Two-electron density-matrix bounds for methanethiol (CH₃SH), (12e, 11o)

The model geometry is Cs, with these bond lengths in Å: C–S 1.81; C–H1, C–H3 1.09; C–H2 1.09; S–H4 1.35. Angles: H2–C–S 106°, H1–C–S 112°, H4–S–C 97°. Dihedrals: H1–C–S–H4 62°, H2–C–S–H4 180°. H is the Coulomb Hamiltonian of 12 electrons in the 11 natural orbitals of a ¹A′ CASSCF/def2-SVP solution, with 7 inner orbitals (6 a′, 1 a″) kept full. This finite model is defined by its integrals in double precision, and its lower bounds say nothing about the continuum.

Orbitals (Cs labels; main atomic weights):
1 (a″): S 3p
2 (a′): σ(C–H); C 2s 47%, H1/H3 1s 29%
3 (a′): σ(C–H2, S–H4); S 3p 39%, C 2p 26%, H4 1s 20%
4 (a″): σ(C–H1, C–H3); C 2p 55%, H1/H3 1s 44%
5 (a′): σ(C–S, C–H, S–H); C 2p 41%, S 3p 21%, H2 1s 15%
6 (a′): σ(C–S, S–H4); S 3p 44%, C 2p 32%
7 (a′): σ*(C–S); S 3p 39%, C 2p 30%
8 (a′): σ*(S–H4); H4 1s 50%, S 3p 38%
9 (a″): σ*(C–H1, C–H3); H1/H3 1s 52%, C 2p 37%, non-valence 11%
10 (a′): σ*(C–H2); C 2p 36%, H2 1s 33%, non-valence 11%
11 (a′): σ*(C–H); H1/H3 1s 32%, C 2s 30%, H2 1s 17%

The determinant Φ with occupations |22222200000⟩ lies at −437.5653 hartree. E is H's lowest singlet eigenvalue, in millihartree (mEh) from there, and −E will be called the correlation energy. How closely does each positivity condition bound E, and what does it forbid?

Energy bounds are rounded outwards (lower ones down, upper ones up). The gaps and percentages that follow come from the printed numbers, and are rounded down where marked ≥.

⟨H⟩ is linear in the one- and two-electron density matrices (the moments), so its minimum under conditions that every state obeys is a lower bound, here certified in interval arithmetic. The minimizing moments are called the optimum. With annihilators a, occupations n = a†a and their total N, ⟨B†B⟩ ≥ 0 for any linear combination B of monomials aa (D), a†a† (Q) or a†a (G). For aaa (T1) or a†aa (T2), the three-electron terms cancel in ⟨B†B + BB†⟩ ≥ 0. The moments are spin-invariant, and obey the sum rules ⟨X(N − 12)⟩ = ⟨XS_z⟩ = 0 for X = 1 or a†a. So the 12 electrons form 21 singlet and 45 triplet pairs, and the 10 holes 15 and 30. The 2,041 distinct moments fill blocks of these sizes.
operators | A′ | A″
D, Q, spin 0 | 42 | 24
D, Q, spin 1 | 31 | 24
G, spin 0 | 73 | 48
G, spin 1 | 73 | 48
T1, spin 1/2 | 240 | 200
T1, spin 3/2 | 80 | 85
T2, spin 1/2 | 728 | 603
T2, spin 3/2 | 320 | 285

H couples Φ by V = 102 mEh to a function with occupations |22222020000⟩ that lies Δ = 1365 above it, so those two alone reach about Δ/2 − √(V² + Δ²/4) = −7.6. Full CI (30,744 ¹A′ functions) gives a state Ψ with the leading weights |22222200000⟩ 0.945, |22222020000⟩ 0.0045, |22202200200⟩ 0.0038, |21212200101⟩ 0.0037, |22122102000⟩ 0.0032, |22211200110⟩ 0.0025 and occupations 1.999, 1.984, 1.979, 1.977, 1.976, 1.972, 0.027, 0.024, 0.021, 0.021, 0.019. Ψ proves E ≤ −102.807 and is numerically exact, so a lower bound's gap to that is its own slack. Among cheaper upper bounds, CISD (268 functions) gives −97.5, CISDT (1,780 functions) gives −98.0 and CISDTQ (6,862 functions) gives −102.646.

In the ladder, Pauli caps each spin orbital at one electron. An eigenvalue is the least value of a condition's mean square over B with coefficients of norm 1, and the last column has those below −10⁻⁵ of the next two conditions, at each optimum.
conditions | E ≥ | gap | gap over −E | seconds | eigenvalues
D | −10013 | 9910.193 | 9640% | 5.9 | Q −4.9, G −30
D+Pauli | −7357 | 7254.193 | 7056% | 5.3 | Q −1.0, G −10
DQ | −1143 | 1040.193 | 1012% | 5.7 | G −3.2, T1 −0.47
DG | −122.00 | 19.193 | 19% | 7.5 | Q −0.029, T1 −0.028
DQG | −117.00 | 14.193 | 14% | 8.8 | T1 −0.0081, T2 −0.014
DQG+T1 | −107.33 | 4.523 | 4.4% | 22 | T2 −0.0040
DQG+T2 | −103.112 | 0.305 | 0.30% | 261 | –
DQG+T1+T2 | −103.112 | 0.305 | 0.30% | 248 | –

D alone lets orbital 2 [σ(C–H)] hold 4.91 electrons, and Pauli closes 27% of the D gap.

The D+Pauli optimum violates Q, for example on orbital 1 [S 3p]. For B = a†₁↑a†₁↓, B†B = (1−n₁↑)(1−n₁↓) = 1 − n₁↑ − n₁↓ + n₁↑n₁↓ has the rounded mean 0.000 in Ψ, but −0.985 in that optimum. In all, Q closes 86% of the D+Pauli gap. Imposing this inequality alone gives E ≥ −7038, or 5.1% of the gain from Q.

The DQ optimum violates G, for example on orbitals 4 [σ(C–H1, C–H3)], 6 [σ(C–S, S–H4)] and 7 [σ*(C–S)]. Take B₁ = a†₄↑a₇↓ and B₂ = a†₄↑a₆↓.
rounded mean of | Ψ | DQ
B₁†B₁ = (1−n₄↑)n₇↓ = n₇↓ − n₄↑n₇↓ | 0.001 | −0.148
B₂†B₂ = (1−n₄↑)n₆↓ = n₆↓ − n₄↑n₆↓ | 0.011 | −0.152
B₁†B₂ = (1 − n₄↑)a†₇↓a₆↓ | 0.000 | 0.402
The last column's −0.152 for B₂ is already impossible, and the cross term makes it worse. For B = B₁ − B₂, ⟨B†B⟩ = −0.148 − 0.152 − 2×0.402 = −1.104, against 0.012 in Ψ. In all, G closes 99% of the DQ gap. Imposing this 2×2 block alone gives E ≥ −1140, or 0.3% of the gain from G. All of G on these 3 orbitals gives E ≥ −1140, or 0.3% of that gain.

The DG optimum violates Q, for example on orbitals 4 [σ(C–H1, C–H3)], 6 [σ(C–S, S–H4)] and 7 [σ*(C–S)]. Take B₁ = a†₇↑a†₇↓, B₂ = a†₆↑a†₆↓ and B₃ = a†₄↑a†₄↓.
rounded mean of | Ψ | DG
B₁†B₁ = (1−n₇↑)(1−n₇↓) = 1 − n₇↑ − n₇↓ + n₇↑n₇↓ | 0.9825 | 0.9807
B₂†B₂ = (1−n₆↑)(1−n₆↓) = 1 − n₆↑ − n₆↓ + n₆↑n₆↓ | 0.0070 | 0.0061
B₃†B₃ = (1−n₄↑)(1−n₄↓) = 1 − n₄↑ − n₄↓ + n₄↑n₄↓ | 0.0056 | 0.0054
B₁†B₂ = a₇↓a₇↑a†₆↑a†₆↓ = a†₆↑a†₆↓a₇↓a₇↑ | −0.0681 | −0.0823
B₁†B₃ = a₇↓a₇↑a†₄↑a†₄↓ = a†₄↑a†₄↓a₇↓a₇↑ | −0.0078 | −0.0129
B₂†B₃ = a₆↓a₆↑a†₄↑a†₄↓ = a†₄↑a†₄↓a₆↓a₆↑ | 0.0008 | −0.0053
For B = B₁ + 8B₂ + 5B₃, the last column gives ⟨B†B⟩ = 0.9807 + 64×0.0061 + 25×0.0054 − 16×0.0823 − 10×0.0129 − 80×0.0053 = −0.3637, against 0.4669 in Ψ. In all, Q closes 26% of the DG gap. Imposing this 3×3 block alone gives E ≥ −121.97, or 0.6% of the gain from Q. All of Q on these 3 orbitals gives E ≥ −121.97, or 0.6% of that gain.

The DQG optimum violates T1, for example on orbitals 2 [σ(C–H)], 7 [σ*(C–S)], 10 [σ*(C–H2)] and 11 [σ*(C–H)]. Take B₁ = a₁₀↑a₇↑a₂↓ and B₂ = a₁₁↑a₁₀↑a₂↓ (braces are anticommutators).
rounded mean of | Ψ | DQG
{B₁†, B₁} = n₂↓n₇↑n₁₀↑ + (1−n₂↓)(1−n₇↑)(1−n₁₀↑) = 1 − n₂↓ − n₇↑ − n₁₀↑ + n₂↓n₇↑ + n₂↓n₁₀↑ + n₇↑n₁₀↑ | 0.0057 | 0.0015
{B₂†, B₂} = n₂↓n₁₀↑n₁₁↑ + (1−n₂↓)(1−n₁₀↑)(1−n₁₁↑) | 0.0035 | 0.0012
{B₁†, B₂} = −[n₂↓n₁₀↑ − (1−n₂↓)(1−n₁₀↑)]a†₇↑a₁₁↑ = (1 − n₂↓ − n₁₀↑)a†₇↑a₁₁↑ | −0.0004 | 0.0025
In the last column the cross term's size exceeds the Cauchy–Schwarz limit √(0.0015×0.0012) = 0.0013. For B = B₁ − B₂, ⟨B†B + BB†⟩ = 0.0015 + 0.0012 − 2×0.0025 = −0.0023, against 0.0100 in Ψ. In all, T1 closes 68% of the DQG gap. Imposing this 2×2 block alone gives E ≥ −116.98, or 0.2% of the gain from T1. All of T1 on these 4 orbitals gives E ≥ −116.92, or 0.8% of that gain.

The DQG optimum violates T2, for example on orbitals 2 [σ(C–H)], 4 [σ(C–H1, C–H3)], 7 [σ*(C–S)], 9 [σ*(C–H1, C–H3)] and 11 [σ*(C–H)]. Take B₁ = a†₂↓a₉↓a₇↑, B₂ = a†₁₁↓a₉↓a₂↑ and B₃ = a†₂↓a₄↓a₂↑.
rounded mean of | Ψ | DQG
{B₁†, B₁} = (1−n₂↓)n₇↑n₉↓ + n₂↓(1−n₇↑)(1−n₉↓) = n₂↓ − n₂↓n₇↑ − n₂↓n₉↓ + n₇↑n₉↓ | 0.9713 | 0.9756
{B₂†, B₂} = n₂↑n₉↓(1−n₁₁↓) + (1−n₂↑)(1−n₉↓)n₁₁↓ | 0.0114 | 0.0087
{B₃†, B₃} = n₂↑(1−n₂↓)n₄↓ + (1−n₂↑)n₂↓(1−n₄↓) | 0.0080 | 0.0045
{B₁†, B₂} = −[n₉↓ + (1−n₉↓)]a†₇↑a†₁₁↓a₂↓a₂↑ = −a†₇↑a†₁₁↓a₂↓a₂↑ | −0.0027 | 0.0380
{B₁†, B₃} = [(1−n₂↓) + n₂↓]a†₇↑a†₉↓a₄↓a₂↑ = a†₇↑a†₉↓a₄↓a₂↑ | 0.0147 | 0.0303
{B₂†, B₃} = [n₂↑ + (1−n₂↑)]a†₂↓a†₉↓a₁₁↓a₄↓ = a†₂↓a†₉↓a₁₁↓a₄↓ | −0.0059 | −0.0056
For B = B₁ − 8B₂ − 11B₃, the last column gives ⟨B†B + BB†⟩ = 0.9756 + 64×0.0087 + 121×0.0045 − 16×0.0380 − 22×0.0303 − 176×0.0056 = −0.1833, against 1.3503 in Ψ. In all, T2 closes 98% of the DQG gap. Imposing this 3×3 block alone gives E ≥ −116.92, or 0.6% of the gain from T2. All of T2 on these 5 orbitals gives E ≥ −115.53, or 11% of that gain.

The DQG+T1 optimum violates T2, for example on orbitals 1 [S 3p] and 5 [σ(C–S, C–H, S–H)]. For B = a†₁↓a₅↑a₁↑, {B†, B} = n₁↑(1−n₁↓)n₅↑ + (1−n₁↑)n₁↓(1−n₅↑) = n₁↓ − n₁↑n₁↓ + n₁↑n₅↑ − n₁↓n₅↑ has the mean 0.00011 in Ψ, but −0.00013 in that optimum. In all, T2 closes 93% of the DQG+T1 gap. Imposing this inequality alone gains next to nothing. All of T2 on these 2 orbitals gains next to nothing.

The optima's moments, here and above, are uncertified. In this selection, n with no arrow counts both spins, and S is an orbital's spin.
rounded mean of | Ψ | DQG+T1+T2 | DQG+T1 | DQG | DQ
n₁ | 1.999 | 1.999 | 1.998 | 1.997 | 1.072
n₂ | 1.984 | 1.983 | 1.983 | 1.978 | 1.451
n₃ | 1.979 | 1.979 | 1.979 | 1.977 | 1.249
n₄ | 1.977 | 1.977 | 1.975 | 1.975 | 1.352
n₅ | 1.976 | 1.976 | 1.974 | 1.973 | 1.274
n₆ | 1.972 | 1.971 | 1.970 | 1.969 | 1.180
n₇ | 0.027 | 0.027 | 0.030 | 0.032 | 0.942
n₈ | 0.024 | 0.024 | 0.026 | 0.026 | 0.938
n₉ | 0.021 | 0.022 | 0.022 | 0.025 | 0.835
n₁₀ | 0.021 | 0.021 | 0.022 | 0.025 | 0.878
n₁₁ | 0.019 | 0.020 | 0.021 | 0.023 | 0.828
a†₇↑a†₇↓a₆↓a₆↑ | −0.068 | −0.068 | −0.069 | −0.078 | −0.065
a†₉↑a†₉↓a₄↓a₄↑ | −0.063 | −0.064 | −0.066 | −0.069 | −0.075
a†₈↑a†₈↓a₃↓a₃↑ | −0.050 | −0.050 | −0.049 | −0.051 | −0.015
S₄·S₉ | −0.005 | −0.004 | −0.004 | −0.004 | 0.018

So −103.112 ≤ E ≤ −102.807. CISD provably holds at least 97.5/117.00 ≥ 83.3% of the correlation energy by DQG, and 97.5/103.112 ≥ 94.5% by DQG+T1+T2.